Frustrating spins 1 on a 7-site fragment of the face-centred cubic lattice

All 7 sites have spin s = 1. H = Σ J Sᵢ·Sⱼ over 11 bonds:
J = 1 on 1–3, 2–4, 3–6, 4–7, 5–6, 5–7
J = x on 1–2, 3–4, 3–5, 4–5, 6–7
As x rises from 0, bound the first point x* at which the ground state's total spin changes.

Bounds are rounded outwards (lower ones down, upper ones up), and the intercepts and slopes of the states' lines are rounded up. Percentages come from the printed bounds.

Write H = A + xB. For x ≤ 0, Lieb–Mattis applies to the sublattices {1,2,6,7} and {3,4,5}, of spins 4×1 = 4 and 3×1 = 3, so S = 1. Let E be the lowest energy with S = 1, and F that of the other 7 sectors. Certified diagonalization (<0.1 s) gives, at x = 0:
S | multiplets | energy ≥ | slope ⟨B⟩ ≤
0 | 36 | −8.304 | 0.626
1 | 91 | −8.635 | 3.311
2 | 105 | −7.524 | 3.632
3 | 84 | −5.903 | 3.944
4 | 49 | −3.748 | 4.294
The 3 sectors left out have energy ≥ −1.075.

Split B into solvable pieces, with S(…) summing spins:
  0.5 S(3,4,5)² ≥ 0
  S₁·S₂ ≥ −1×(1 + 1) = −2
  S₆·S₇ ≥ −1×(1 + 1) = −2
Subtract the squares' s(s+1) terms, 1.5×2 = 3. So B ≥ −2 − 2 − 3 = −7. By Weyl, F ≥ −8.304 − 7x while E's state at x = 0 gives E ≤ −8.634 + 3.311x, so x* ≥ 0.33/10.311 ≥ 0.0320.

E and F are concave, so they lie above their chords and below their states' lines ⟨A⟩ + x⟨B⟩. The spin holds while one of E's lines is under F's chords, and has changed once one of F's lines is under E's chords. A coarse scan first finds the spin changed at x = 0.5, so start there.
x = 0.5: E ≥ −8.218 with line −7.249 − 1.936x, and F ≥ −8.78 (S = 0) with line −7.498 − 2.562x.
  −8.634 + 3.311x minus F's chord is −0.33 at 0 and 1.8015 at 0.5, so x* ≥ 0.5×0.33/2.1315 ≥ 0.077.
  −7.498 − 2.562x minus E's chord is 1.137 at 0 and −0.561 at 0.5, so x* ≤ 0.5×1.137/1.698 ≤ 0.34.
x = 0.2: E ≥ −8.125 with line −8.436 + 1.557x, and F ≥ −8.297 (S = 0) with line −8.175 − 0.603x.
  −8.634 + 3.311x minus F's chord is −0.33 at 0 and 0.3252 at 0.2, so x* ≥ 0.2×0.33/0.6552 ≥ 0.100.
  −8.175 − 0.603x minus E's chord is 0.46 at 0 and −0.1706 at 0.2, so x* ≤ 0.2×0.46/0.6306 ≤ 0.146.
x = 0.12: E ≥ −8.286 with line −8.576 + 2.426x, and F ≥ −8.27 (S = 0) with line −8.26 − 0.075x.
  [0, 0.12] is safe: at worst, at 0.12, −8.284 < −8.270.
  −8.576 + 2.426x minus F's chord is −0.01488 at 0.12 and 0.2062 at 0.2, so x* ≥ 0.12 + 0.08×0.01488/0.22108 ≥ 0.1253.
  −8.26 − 0.075x minus E's chord is 0.017 at 0.12 and −0.15 at 0.2, so x* ≤ 0.12 + 0.08×0.017/0.167 ≤ 0.1282.
x = 0.13: E ≥ −8.262 with line −8.5647 + 2.3293x, and F ≥ −8.2704 (S = 0) with line −8.2521 − 0.1396x.
  −8.5647 + 2.3293x minus F's chord is −0.015184 at 0.12 and 0.008509 at 0.13, so x* ≥ 0.12 + 0.01×0.015184/0.023693 ≥ 0.1264.
  −8.2521 − 0.1396x minus E's chord is 0.017148 at 0.12 and −0.008248 at 0.13, so x* ≤ 0.12 + 0.01×0.017148/0.025396 ≤ 0.1268.

So 0.1264 ≤ x* ≤ 0.1268. The width is 0.32% of the lower end, and Weyl's bound reached 25% of that end. To first order in x, S = 0 would cross at (−8.304 + 8.635)/(3.311 − 0.626) ≈ 0.123. Classical spins start to cant near 0.0840. Further diagonalization finds a ground state with S = 0 at x = 0.128, 0.5, 1, 1.5, 2, 3, 5 and 10.